Delsarte–Yudin bounds for 30 particles on the sphere S⁵ with the attractive–repulsive power law r⁴ − 8r

N = 30 classical particles lie on the unit sphere in ℝ⁶, and r is the chord between two. The energy E sums r⁴ − 8r over all 435 pairs, and E₀ is its minimum. Particles may coincide.

Bounds are rounded outwards (lower ones down, upper ones up). Gaps and the slack on the trial come from the printed bounds, and shares of the slack are rounded so that they add up.

Write r⁴ − 8r as f(t), with t = x·y = 1 − r²/2. The zonal polynomials of S⁵ are P₁ = t, P₂ = (6t² − 1)/5, P₃ = (8t³ − 3t)/5, P₄ = (80t⁴ − 48t² + 3)/35, P₅ = (24t⁵ − 20t³ + 3t)/7, … By the addition theorem, each structure factor S_k = 1 + (1/15) Σ_pairs P_k(t) is a sum of squares. For h = Σ c_k P_k,
E = 450 c₀ − 15 h(1) + Σ_pairs (f − h) + 15 Σ_(k≥1) c_k S_k,
so E₀ ≥ 450 c₀ − 15 h(1) if h ≤ f and c₁, c₂, … ≥ 0. Numerically f = −6.37 − 1.98 P₁ + 4.88 P₂ + 0.772 P₃ + 0.477 P₄ + 0.328 P₅ + 0.241 P₆ + … The negative P₁ term rules out h = f.

Linear programs find h, and interval arithmetic proves h ≤ f. The dual optimum (uncertified) gives a particle w partners at each contact point t, and its first negative S_k shows the least degree worth trying next.
degree | t (w) with w ≥ 0.01 | f(t) | lower bound | next S_k ≤ −0.002 (k ≤ 14) | seconds
1 | 0.206 (29) | −7.56 | −3289 | S₂ = −3.3 | <0.01
2 | 0.371 (29) | −7.39 | −3215 | S₃ = −3.1 | 0.02
3 | 0.176 (23), 0.74 (6) | −7.554, −5.498 | −3100.9 | S₇ = −0.34 | 0.03
7 | 0.148 (21.5), 0.674 (6.7), 0.782 (0.77) | −7.539, −6.035, −5.092 | −3099.7 | – | 0.05

The best of 300 descents has, numerically, 2 kinds of site (24 + 6). Its pairs lie at t = −0.371 (×12), −0.370 (×3), 0.029 (×72), 0.035 (×72), 0.086 (×36), 0.143 (×24), 0.315 (×12), 0.486 (×24), 0.543 (×36), 0.595 (×72), 0.600 (×72), where f = −5.730, −5.733, −7.377, −7.389, −7.475, −7.536, −7.487, −7.054, −6.813, −6.547, −6.515 (at the unrounded t). Its S_k start 9.4, 0.95, 0.088, 0.46, 0.23, 0.40. Its verified energy gives −3099.7 ≤ E₀ ≤ −3043.8. Random positions average −2771.3, so the correlation energy (the amount that the upper bound saves) is 272.5. Relative to the correlation energy, the gap is 90% at degree 1, 63% at 2, 21% at 3 and 21% at 7.

A short certificate is exactly
h = −6.968 + 2.01 P₂ + 2.68 P₃,
with h ≤ f proved on 15 subintervals. It has h(1) = −2.278 against f(1) = 0, so E₀ ≥ −3101.5. Its slack on the trial is 57.7. From unrounded values, the S_k supply 55.7% of that, including S₂ (49.5%) and S₃ (6.2%). The table shares out the rest, assigning the trial's pairs to the nearest local minimum of f − h.
t | P₂, P₃ | f | h | pairs | share of slack
0.176 | −0.163, −0.097 | −7.554 | −7.555 | 231 | 34.5%
0.739 | 0.455, 0.202 | −5.507 | −5.511 | 204 | 9.8%

The same h gives E₀ ≥ −3.484N² + 1.139N for every N.
N | lower | upper
28 | −2699.6 | −2649.0
29 | −2897.1 | −2842.9
30 | −3101.5 | −3043.8
31 | −3312.9 | −3251.4
32 | −3531.2 | −3466.0